The dipole moment μ_z of BeB from energy bounds alone

BeB has a bond of 1.96 Å, with z pointing from Be to B. Ĥ is the Coulomb Hamiltonian of 5 electrons (4 more are frozen) in 8 orbitals: 3σ² 4σ² 1π¹ of Hartree–Fock (ROHF) in cc-pVTZ, and the 5 virtual combinations closest to the ANO-RCC-MB space. Its rounded integrals define a finite-basis problem, not the continuum one. Energies are in mEh, with totals counted from E(ROHF) = −39.094 Eh. The spin-averaged Fock levels are 3σ −557 (67% on B), 4σ −285 (51% on Be), 1π −103/31, 5σ 16 (60% on Be), 2π 150/185 and 6σ 429 (55% on Be). Percentages are uncertified weights of orbitals on atoms and, below, of vectors in excitations i → a of the ROHF determinant (only the largest are listed).

ψ is the lowest of 252 ²B₁ states (in C₂v), and A is the dipole moment μ_z, Σqz over all charges q, about the centre of nuclear charge (in D). Operators are projected on these states. Enclose ⟨A⟩ in ψ from the concavity of the lowest energy of Ĥ + λA, using a sharp floor under the second level and these trial states, found anew at each λ in fixed orbitals: Ritz vectors in the Hartree–Fock determinant's Krylov spaces. Bounds are rounded outwards. Widths are taken from the printed bounds; other table entries, intermediate steps and diagnostics use unrounded values.

As exceptions, the worked example's bounds on ⟨A⟩, its δ, each λ* and ratios quoted in the text come from the printed numbers. The Ritz bound U is rounded up, and Temple's L down.

Shell by shell, ROHF gives 2.097 (frozen electrons) − 2×1.857 (3σ) + 2×1.013 (4σ) − 2.442 (1π) ≈ −2.03. A's spectrum lies between A₋ = −25.5 and A₊ = 37.1. With ψ as a trial state, the lowest ²B₁ level of Ĥ + λ(A + 2) obeys E₀(λ) ≤ E₀(0) + λ(⟨A⟩ + 2). So ⟨A⟩ is enclosed by a Ritz bound U ≥ E₀(0) and Temple's L = E − σ²/(β − E) ≤ E₀(±λ), where E and σ are a trial state's mean energy and spread. β is the second level (at λ = 0, 80% 4σ → 5σ) rounded down, and is proved by an untimed Cholesky factorization after lifting the lowest state. λ is in mEh per D.

Krylov 6 (6 functions) has U = −93.3. At λ = 10, L = −99.41 − 26.064²/(−19 + 99.41) ≈ −107.9, so ⟨A⟩ ≥ −2 + (−107.9 + 93.3)/10 ≈ −3.5. At λ = −10, L = −123.45 − 22.708²/(−56 + 123.45) ≈ −131.1, so ⟨A⟩ ≤ −2 + (−93.3 + 131.1)/10 ≈ 1.8.
λ | E | σ | β | L | ⟨A⟩
−20 | −189.3 | 22.4 | −119 | −196.5 | ≤ 3.2
−10 | −123.5 | 22.7 | −56 | −131.1 | ≤ 1.8
−5 | −104.1 | 26.1 | −37 | −114.3 | ≤ 2.2
−2 | −96.6 | 27.1 | −29 | −107.5 | ≤ 5.1
0 | −93.3 | 27.3 | −25 | −104.2 | –
2 | −91.4 | 27.0 | −22 | −102.0 | ≥ −6.4
5 | −91.4 | 26.1 | −19 | −100.9 | ≥ −3.6
10 | −99.4 | 26.1 | −19 | −107.9 | ≥ −3.5
20 | −147.3 | 48.0 | −33 | −167.5 | ≥ −5.8

Summed over excited states, the uncertified curvature −E₀″(0) is χ = 2×1.31²/128 (41% 1π → 2π) + 2×2.03²/198 (40% 4σ² → 5σ²) + 2×4.74²/226 (39% 4σ → 5σ) + 2×1.66²/265 (32% 3σ → 5σ) + … ≈ 0.343. If the uncertainty δ = U − L(0) = 10.9 and χ stayed constant, ±λ would give a width of 2δ/λ + χλ, which is least, 5.5, at λ* = √(21.8/0.343) ≈ 8.0. Of the actual 5.3, rounding aside, about 68% comes from curvature, 27% from the errors of L and the rest from the error of U.

For each trial space, trying round λ in a range set by λ*, the excitation gap and A's spread, and with the width in units of 1.33, the distance from ROHF's −2.03 to the uncertified true −0.70:
trial | dimension | ms each | δ | λ* | best λ tried | lower | upper | width
ROHF | 1 | <0.1 | no bound, as E > β | – | – | – | – | –
Krylov 2 | 2 | 0.2 | 410 | 49 | 20, −10 | A₋ | A₊ | 47
Krylov 4 | 4 | 0.3 | 42 | 16 | ±10 | −6 | 6 | 9.0
Krylov 6 | 6 | 0.4 | 11 | 8.0 | ±10 | −3.5 | 1.8 | 4.0
Krylov 8 | 8 | 0.5 | 1.6 | 3.1 | ±2 | −1.9 | 0.5 | 1.8
Krylov 12 | 12 | 0.7 | 0.31 | 1.3 | ±1 | −1.18 | −0.21 | 0.73
Krylov 16 | 16 | 0.9 | 0.0071 | 0.20 | ±0.2 | −0.77 | −0.62 | 0.11

From Krylov 6 to Krylov 16, δ shrinks 1500-fold and the width 35-fold. The ROHF value, −2.033, is first excluded by Krylov 8, and Krylov 16 proves that correlation in this space raises ⟨A⟩ by 1.26 to 1.42 D. ⟨A⟩ is negative, as Krylov 12 is the first to prove, so that the B end is the negative one. Of the uncertified shift, 1.33, changes of occupation (chiefly 3σ −0.071, 4σ −0.328, 1π +0.032, 5σ +0.264 and 2π +0.082) supply 0.88. The other 0.45 is off-diagonal, A_pq times the density matrix, with its largest terms from 1π–2π (2×3.54×0.0378 ≈ 0.27), 4σ–5σ (2×6.22×0.0189 ≈ 0.24) and 3σ–4σ (2×3.67×0.0191 ≈ 0.14).

Varying Be–B, with new orbitals but λ kept near its best value above, Krylov 16 gives:
Be–B | ROHF value | β − U | δ | λ | lower | upper
1.70 Å | −2.82 | 64 | 0.079 | ±1 | −0.83 | −0.36
1.96 Å | −2.03 | 70 | 0.0071 | ±0.2 | −0.77 | −0.62
2.30 Å | −1.23 | 77 | 0.00079 | ±0.1 | −0.643 | −0.588
2.60 Å | −0.81 | 81 | 0.0016 | ±0.1 | −0.450 | −0.379
3.10 Å | −0.41 | 92 | 0.00018 | ±0.1 | −0.183 | −0.147